A strict-correlation bound on the ground state of four electrons hopping on 6 sites of a Lieb lattice

A finite lattice model has four spin-½ electrons, at most two per site. The sites are A (1,0), B (0,1), C (1,1), D (1,2), E (1,3), F (1,4):

    A
  B C
    D
    E
    F

The softened Coulomb pair energy 120/√(r² + 2) is rounded to w = 69, 60, 49, 45, 36, 35, 28 at squared distances r² = 1, 2, 4, 5, 9, 10, 16. A pair on one site has w = 85. A trap 3r² around D gives the rounded site energies v = A 12, B 6, C 3, D 0, E 3, F 12. With n_i counting the particles on site i, the Hamiltonian is Ĥ = T + Σ v_i n_i + W, where W is the total repulsion and T hops with amplitude −t = −10 along the bonds AC, BC, CD, DE, EF. E₀ is its lowest eigenvalue.

Bounds are rounded outwards (lower ones down, upper ones up). Gaps come from the printed numbers.

The pair energies are
   A  B  C  D  E  F
A 85 60 69 49 36 28
B    85 69 60 45 35
C       85 69 49 36
D          85 69 49
E             85 69
F                85

Upper bounds. Without hopping, the best configuration (list of occupied sites) is ABEF, with repulsion 60 + 36 + 28 + 45 + 35 + 69 = 273 and site energy 33, so E₀ ≤ 306. A trial vector from diagonalizing 225 states of least |S_z| gives E₀ ≤ 272.24, with ⟨n⟩ = A 0.88, B 0.49, C 0.58, D 0.19, E 0.73, F 1.13. Gaps are relative to the 33.76 that hopping gains.

Lower bounds. For any potential u, Ĥ = (T + Σ (v_i + u_i) n_i) + (W − Σ u_i n_i). The first part describes free fermions, and is at least the sum of its lowest filled levels, which are rounded down here. The second is classical, and is at least its minimum over the 90 configurations.
1. Take u = 0. The filled levels sum to −2·15.88 − 2·6.13 = −44.02. The classical minimum is 271, at ABFF. So E₀ ≥ 226.98 (gap 134%).
2. Take u = −v, which leaves bare hopping. The filled levels sum to −2·19.03 − 2·11.76 = −61.58. The classical minimum is 273 + 33 = 306, at ABEF. So E₀ ≥ 244.42 (gap 82%).
3. Take the mean field of the trial occupations, Σ_{j≠i} w_ij ⟨n_j⟩ + 42.5⟨n_i⟩, rounded and shifted: u = (4, 27, 39, 56, 34, 0). The filled levels sum to 2·8.21 + 2·11.71 = 39.84. The classical minimum is 309 − 116 = 193, at ADDF. So E₀ ≥ 232.84 (gap 117%).
4. Maximize over u, which is Kohn–Sham theory with the strictly correlated functional, and round: u = (0, 10, 24, 33, 25, 8). The filled levels sum to 2·3.37 + 2·11.56 = 29.86. The classical minimum is 281 − 51 = 230, at ABDF (tied with ABEF and ACEF). So E₀ ≥ 259.86 (gap 37%).

Before u is rounded, mixtures of the free ground states and of the classical minima share one density, A 1.00, B 0.38, C 0.62, D 0.26, E 0.74, F 1.00 (uncertified). The determinant of the filled levels is itself a trial state, with energy at most 279.2. The gap of 12.38 has two sources: the trial vector lies 3.76 above step 4's sum of levels and 8.62 above its classical minimum. Eight of the vector's likeliest configurations are
configuration | repulsion W | Σu | W − Σu above its minimum | probability
ABEF | 60 + 36 + 28 + 45 + 35 + 69 = 273 | 43 | 0 | 0.202
ACEF | 69 + 36 + 28 + 49 + 36 + 69 = 287 | 57 | 0 | 0.191
ACFF | 69 + 28 + 28 + 36 + 36 + 85 = 282 | 40 | 12 | 0.076
ABFF | 60 + 28 + 28 + 35 + 35 + 85 = 271 | 26 | 15 | 0.069
BCEF | 69 + 45 + 35 + 49 + 36 + 69 = 303 | 67 | 6 | 0.058
ABDF | 60 + 49 + 28 + 60 + 35 + 49 = 281 | 51 | 0 | 0.052
AAEF | 85 + 36 + 28 + 36 + 28 + 69 = 282 | 33 | 19 | 0.042
CCEF | 85 + 49 + 36 + 49 + 36 + 69 = 324 | 81 | 13 | 0.038

Changing the hopping, with u optimized anew and each gap relative to that hopping's gain:
t | E₀ ≥, with u = 0 | E₀ ≥, best u | E₀ ≤ | gap
1 | 275.2 | 303.47 | 305.34 | 283%
5 | 255.8 | 286.32 | 294.61 | 73%
10 | 226.9 | 259.86 | 272.24 | 37%
15 | 197.0 | 232.55 | 246.08 | 23%
50 | −17.1 | 28.10 | 40.95 | 4.8%
100 | −324.5 | −275.81 | −263.59 | 2.1%